Ising model on the two-sublattice honeycomb lattice, with J₁, J₂′, J₃, J₄ and h

The infinite two-sublattice honeycomb lattice consists of the integer points (x, y) with x − y ≡ 1 (type A) or 2 (type B) mod 3, with metric R² = x² + xy + y². Each site has a spin σ = ±1, and H = Σ J σᵢσⱼ − Σ h σᵢ, counting each pair once, with couplings labelled by symmetry class.

class | R² | example | pairs per site
1 | 1 | (1,0) to (0,1), A–B | 3/2
2′ | 3 | (2,0) to (0,1), B–B | 3/2
3 | 4 | (1,0) to (−1,0), A–B | 3/2
4 | 7 | (−2,0) to (0,1), A–B | 3

Bound the ground-state energy per site, E₀, for (J₁, J₂′, J₃, J₄, h) = (−6, 2, 1, 1, 3), (−20, −10, 6, 7, 4) and (4, 1, −1, −1, 1).

With spatial averages M = ⟨σ⟩ and C = ⟨σᵢσⱼ⟩, the energy per site is E = (3/2)J₁C₁ + (3/2)J₂′C₂′ + (3/2)J₃C₃ + 3J₄C₄ − (1/2)hM_A − (1/2)hM_B. An inequality that holds in every state of a small cluster can be averaged over all the cluster's symmetry images. That makes it a linear constraint on these moments in any configuration, periodic or not. Below, a, b, c, … are the values on a cluster's sites, in order, and brackets give the classes of their pairs. Each step adds a constraint that the last optimum violates, and minimizes E again. The steps were picked from a wider search, with the final certificate known.

For (−6, 2, 1, 1, 3), E = −(3/2)M_A − (3/2)M_B − 9C₁ + 3C₂′ + (3/2)C₃ + 3C₄. Term by term, E ≥ −39/2 at the moments (M_A, M_B, C₁, C₂′, C₃, C₄) = (1, 1, 1, −1, −1, −1).
On the pair a (−2,0), b (0,1) [types AB; in class 4], L₁ = ⟨(1−a)(1−b)⟩ = 1 − M_A − M_B + C₄ ≥ 0. It was −2 at the last optimum; now linear programming gives E ≥ −33/2 at (1, −1, 1, −1, −1, −1).
On the triangle a (1,0), b (2,0), c (0,1) [types ABB; ab, ac in class 1; bc in 2′], ⟨(b+c−a)²⟩ = 3 − 4C₁ + 2C₂′ ≥ 1, as the sum is odd, so L₂ = 1 − 2C₁ + C₂′ ≥ 0. It was −2; now E ≥ −21/2 at (1, −1, 1, 1, −1, −1).
On (−1,0), (1,0), (0,1) [types BAB; bc in 1; ac in 2′; ab in 3], (a+b−c)² ≥ 1 gives L₃ = 1 − C₁ − C₂′ + C₃ ≥ 0. It was −2; now E ≥ −17/2 at (1, −1, 1/3, −1/3, −1, −1).
On (2,0), (0,1), (1,3) [types BBA; ab in 2′; ac, bc in 4], (a+b+c)² ≥ 1 gives L₄ = 1 + C₂′ + 2C₄ ≥ 0. It was −4/3; now E ≥ −15/2 at (1, −1/3, 1/3, −1/3, −1, −1/3).
On a (1,−1), b (1,0), c (2,0), d (−1,1), e (0,1), f (0,2) [types BABABA], add these lines, whose means follow the arrows:
  2b − 2(d + f) → −2M_A
  2e − 2(a + c) → −2M_B
  −2(ab + bc) − 3(de + ef) → −10C₁
  2ac − 2(ae + ce) → −2C₂′
  2(ad + cf) → 4C₃
  2(af + cd) → 4C₄
  2df − (bd + bf) → 0, in a further class 2, with R² = 3
Over 2⁶ states the least sum is −8, so L₅ = 4 − M_A − M_B − 5C₁ − C₂′ + 2C₃ + 2C₄ ≥ 0. It was −2/3; now E ≥ −57/8 at (1, −1/4, 1/4, −1/2, −1, −1/4).
On a (1,0), b (2,0), c (0,1), d (2,1), e (3,1), f (0,2), g (1,3) [types ABBABAA], add:
  −(a + f) − 2g → −4M_A
  −c − 2b − 3e → −6M_B
  −de − 2(ac + cf) → −5C₁
  2(bc + be) → 4C₂′
  2eg + cd → 3C₃
  2(ae + bg + cg + ef) → 8C₄
  2af − (ad + df) → 0, in class 2
Over 2⁷ states the least sum is −8, so L₆ = 8 − 4M_A − 6M_B − 5C₁ + 4C₂′ + 3C₃ + 8C₄ ≥ 0. It was −11/4; now E ≥ −177/26 at (1, −6/13, 6/13, −1/13, −2/13, −6/13).
On a (1,0), b (2,0), c (0,1), d (3,1), e (0,2), f (−1,3), g (1,3) [types ABBBABA], add:
  −(a + e) → −2M_A
  c − d → 0
  −(ac + ef) − 2ce → −4C₁
  bc + cf → 2C₂′
  fg − be → 0, in class 3
  ad + bg + cg + de → 4C₄
  ae − eg → 0, in class 2
  bf − cd → 0, in a further class 5′, with R² = 9
Over 2⁷ states the least sum is −4, so L₇ = 2 − M_A − 2C₁ + C₂′ + 2C₄ ≥ 0. It was −12/13; now E ≥ −13/2 at (1, 0, 4/9, −1/9, −4/9, 0).
The certificate is E + 13/2 = (5/2)L₂ + (1/2)L₅ + (1/6)L₆ + (1/3)L₇, in which no term is negative. From above, a search of periodic cells suggests σ = −1 only at (0,−1), (1,−1), (−1,0), (1,0), (−1,1), (0,1), with periods (3,3), (−3,6) (18-site 3×3 cell). Per cell 6 of 27, 12 of 27, 12 of 27 and 36 of 54 pairs are antiparallel, and the moments are (1/3, 1/3, 5/9, 1/9, 1/9, −1/3), so E₀ = −13/2.
Relative to the ordering energy (a uniformly random configuration’s energy minus this one’s), 13/2, the gap went 200%, 154%, 62%, 31%, 15%, 9.6%, 4.7%, 0, and dropping one constraint reopens it to 77% (L₂), 15% (L₅), 9.6% (L₆) or 4.7% (L₇). The simpler choice of σ = −1 only where 4x − y ≡ 1, 2, 5, 17 mod 21 (14-site √7×√7 cell) has moments (5/7, 1/7, 3/7, −1/7, −1/7, −1/7), so the certificate's nonzero term is L₅ = 4/7, and it lies (1/2)·(4/7) = 2/7 above the lower bound.

For (−20, −10, 6, 7, 4), E = −2M_A − 2M_B − 30C₁ − 15C₂′ + 9C₃ + 21C₄. With L₁ to L₇, E ≥ −53 at (−1, −1, 1, 1, 1, −1).
On (−1,0), (0,1), (0,2) [types BBA; bc in 1; ab in 2′; ac in 4], (a−b+c)² ≥ 1 gives L₈ = 1 − C₁ − C₂′ + C₄ ≥ 0. It was −2; now E ≥ −29 at (0, −1/2, 1/2, 0, −1/2, −1/2).
On a (2,−2), b (1,−1), c (3,−1), d (−1,0), e (2,0), f (−1,1), g (0,1), k (0,2), l (1,2) [types ABABBABAB], add:
  −2(df + kl) − 3(ab + ce) − 4(fg + gk) → −18C₁
  2(dg + gl) − 2(bd + el) − 3(bg + eg) → −6C₂′
  2(ae + bc + bf + ek) → 8C₃
  2(ad + bk + cl + ef) + ag + cg → 10C₄
  2fk − 2ac → 0, in class 2
Over 2⁹ states the least sum is −14, so L₉ = 7 − 9C₁ − 3C₂′ + 4C₃ + 5C₄ ≥ 0. It was −2; now E ≥ −185/7 at (3/7, 1/7, 3/7, 1/7, −1/7, −3/7).
On a (0,−1), b (1,−1), c (−1,0), d (1,0), e (2,0), f (−1,1), g (0,1), k (−2,2), l (0,2), m (1,2) [types ABBABABBAB], add:
  −2(d + f + l) → −6M_A
  4g − 2(b + k + m) → −2M_B
  2lm − (bd + fk) − 3(ab + ac + cf + de) − 4(dg + fg + gl) → −24C₁
  −4(bg + gk + gm) → −12C₂′
  5bf + 3cd + 2(dm + kl) → 12C₃
  5dk + 3(ae + ak + ef) + 2(bl + fm) → 18C₄
  2(dl + fl) − 4df → 0, in class 2
  2(bm + km) − bk − 3ce → 0, in class 5′
Over 2¹⁰ states the least sum is −22, so L₁₀ = 11 − 3M_A − M_B − 12C₁ − 6C₂′ + 6C₃ + 9C₄ ≥ 0. It was −8/7; now E ≥ −973/37 at (3/37, 14/37, 20/37, 3/37, 0, −14/37).
On a (1,−1), b (−1,0), c (1,0), d (2,0), e (0,1), f (2,1), g (0,2), k (1,2), l (−1,3) [types BBABBAABB], add:
  2e − 2(b + d + l) → −4M_B
  −3(ac + cd + df + fk + gk + gl) − 6(ce + eg) → −30C₁
  −2(be + de + el) → −6C₂′
  3(ck + dg) → 6C₃
  3(af + ag + cl + fl) → 12C₄
  2(bd + bl) − dl − 3ak → 0, in class 5′
Over 2⁹ states the least sum is −22, so L₁₁ = 11 − 2M_B − 15C₁ − 3C₂′ + 3C₃ + 6C₄ ≥ 0. It was −14/37; now E ≥ −105/4 at (−1/4, 7/8, 3/8, 1/3, −7/24, −7/24).
On a cluster of 10 sites, optimized weights (not listed), checked on all 2¹⁰ states, give L₁₂ = 34 − 2M_A − 6M_B − 39C₁ − 12C₂′ + 15C₃ + 30C₄ ≥ 0. It was −5/2; now E ≥ −26 at (0, 1/2, 1/2, 1/3, −1/6, −1/6).
The certificate is E + 26 = (1/10)L₃ + (139/20)L₈ + (13/20)L₉ + (3/5)L₁₀ + (2/5)L₁₁ + (1/10)L₁₂. Take σ = −1 only at (0,−1), (1,−1), (−1,0), (1,0), (4,0), (−1,1), (0,1), (0,2), (2,4), with periods (6,0), (0,6) (24-site 2√3×2√3 cell). Per cell 9 of 36, 12 of 36, 21 of 36 and 42 of 72 pairs are antiparallel, which matches the optimum, so E₀ = −26.
Relative to the ordering energy, 26, the gap went 104%, 12%, 1.6%, 1.1%, 0.96%, 0, and dropping one constraint reopens it to 33% (L₈), 2.8% (L₉), 1.5% (L₁₀), 0.28% (L₁₁) or 0.96% (L₁₂). Dropping just L₃ costs nothing. The simpler choice of σ = −1 only at (0,−1), (1,−1), (−1,0), (1,0), (−1,1), (0,1), with periods (3,3), (−3,6) (18-site 3×3 cell) has moments (1/3, 1/3, 5/9, 1/9, 1/9, −1/3), so the certificate's nonzero terms are L₃ = 4/9 and L₉ = 4/9, and it lies (1/10)·(4/9) + (13/20)·(4/9) = 1/3 above the lower bound.

For (4, 1, −1, −1, 1), E = −(1/2)M_A − (1/2)M_B + 6C₁ + (3/2)C₂′ − (3/2)C₃ − 3C₄. With L₁ to L₁₂, E ≥ −13 at (1, 1, −1, −1, 1, 1).
On (1,0), (0,1) [types AB; in class 1], L₁₃ = ⟨(1−a)(1−b)⟩ = 1 − M_A − M_B + C₁ ≥ 0. It was −2; now E ≥ −12 at (1, −1, −1, −1, 1, 1).
On the sites of L₂, (a+b+c)² ≥ 1 gives L₁₄ = 1 + 2C₁ + C₂′ ≥ 0. It was −2; now E ≥ −9 at (1, −1, −1, 1, 1, 1).
On the sites of L₅, add:
  ab + bc + de + ef → 4C₁
  2ac − (ae + ce) → 0, in class 2′
  −2(ad + cf) → −4C₃
  −2(af + cd) → −4C₄
  2df − (bd + bf) → 0, in class 2
Over 2⁶ states the least sum is −4, so L₁₅ = 1 + C₁ − C₃ − C₄ ≥ 0. It was −2; now E ≥ −6 at (1, −1, −1, 1, −1, 1).
On a (0,−1), b (1,−1), c (−1,0), d (1,0), e (2,0), f (−1,1), g (0,1), k (0,2) [types ABBABABA], add:
  2(ab + ac + cf) + bd + de + fg + gk → 10C₁
  2bc − (bg + eg) → 0, in class 2′
  −2ek → −2C₃
  −2(ae + bk + ck + ef) → −8C₄
  2af − (df + dk) → 0, in class 2
Over 2⁸ states the least sum is −8, so L₁₆ = 4 + 5C₁ − C₃ − 4C₄ ≥ 0. It was −4; now E ≥ −5 at (1, 0, 0, −1, 0, 1).
On a (2,−2), b (3,−2), c (0,−1), d (1,−1), e (3,−1), f (−1,0), g (1,0), k (2,0), l (−1,1), m (0,1), o (2,1), p (0,2), r (1,2) [types ABABABABABAAB], add:
  −2(a + c + e + l + o + p) − 4g → −16M_A
  −2(b + d + f + k + m + r) → −12M_B
  12(dg + gk + gm) + 3(ab + ad + be + cd + cf + ek + fl + ko + lm + mp + or + pr) → 72C₁
  4(dk + dm + km) + 2(bd + bk + df + fm + kr + mr) → 24C₂′
  2(bg + fg + gr) − 3(ak + cm + de + dl + kp + mo) → −12C₃
  −(af + bc + bo + er + fp + lr) − 5(am + ck + do + dp + em + kl) → −36C₄
  4(ac + eo + lp) + 2(ae + cl + op) − 3(ag + cg + eg + gl + go + gp) → 0, in class 2
Over 2¹³ states the least sum is −52, so L₁₇ = 13 − 4M_A − 3M_B + 18C₁ + 6C₂′ − 3C₃ − 9C₄ ≥ 0. It was −6; now E ≥ −40/9 at (−5/9, 1, −5/9, 1/9, 5/27, 7/27).
On a (0,−1), b (1,−1), c (−1,0), d (1,0), e (2,0), f (−1,1), g (0,1), k (2,1), l (−2,2), m (0,2), o (1,2), p (−2,3), r (−1,3) [types ABBABABABABAB], add:
  −2(a + d + f + k + m + p) → −12M_A
  −2(b + c + e + l + o + r) − 4g → −16M_B
  6(bd + cf + de + fl + mo + mr) + 5(ab + ac + ek + ko + lp + pr) + 2(dg + fg + gm) → 72C₁
  4(bc + eo + lr) + 2(be + bg + cg + cl + eg + gl + go + gr + or) → 30C₂′
  2(ag + gk + gp) − (bf + cd + do + em + fr + lm) → 0, in class 3
  −(ae + al + bk + cp + kr + op) − 3(bm + cm + dl + dr + ef + fo) → −24C₄
  2(ad + af + dk + fp + km + mp) − 4(df + dm + fm) → 0, in class 2
Over 2¹³ states the least sum is −46, so L₁₈ = 23 − 6M_A − 8M_B + 36C₁ + 15C₂′ − 12C₄ ≥ 0. It was −28/9; now E ≥ −74/17 at (3/17, 3/17, −11/17, 5/17, 11/51, 7/51).
On a cluster of 16 sites, optimized weights (not listed), checked on all 2¹⁶ states, give L₁₉ = 218 − 3M_A − 35M_B + 279C₁ + 3C₂′ − 84C₃ − 186C₄ ≥ 0. It was −12; now E ≥ −808/187 at (13/187, 13/187, −93/187, −1/187, 31/187, 63/187).
The certificate is E + 808/187 = (129/187)L₁₄ + (150/187)L₁₅ + (57/374)L₁₆ + (20/187)L₁₇ + (2/187)L₁₈ + (1/374)L₁₉. Take σ = −1 only where 4x − y ≡ 1, 2, 8, 10, 13, 16, 20 mod 21 (14-site √7×√7 cell). Per cell 15 of 21, 12 of 21, 9 of 21 and 12 of 42 pairs are antiparallel, and the moments are (−1/7, 1/7, −3/7, −1/7, 1/7, 3/7), so −808/187 ≤ E₀ ≤ −30/7. The gap, (20/187)·(2/7) + (1/374)·(12/7) = 46/1309, comes from L₁₇ = 2/7 and L₁₉ = 12/7. The search did not close it.
Relative to the ordering energy, 30/7, the gap went 203%, 180%, 110%, 40%, 17%, 3.7%, 1.6%, 0.82%, and dropping one constraint widens it to 17% (L₁₄), 14% (L₁₅), 5.1% (L₁₆), 3.7% (L₁₇), 1.7% (L₁₈) or 1.6% (L₁₉). The simpler choice of σ = −1 only where x − y ≡ 1, 5 mod 9 (6-site cell) has moments (1/3, 1/3, −1/3, 1/9, 1/9, 5/9), so the certificate's nonzero terms are L₁₄ = 4/9 and L₁₈ = 4/3, and it lies (129/187)·(4/9) + (2/187)·(4/3) = 60/187 above the lower bound.

The searches whose results were kept took 5 s.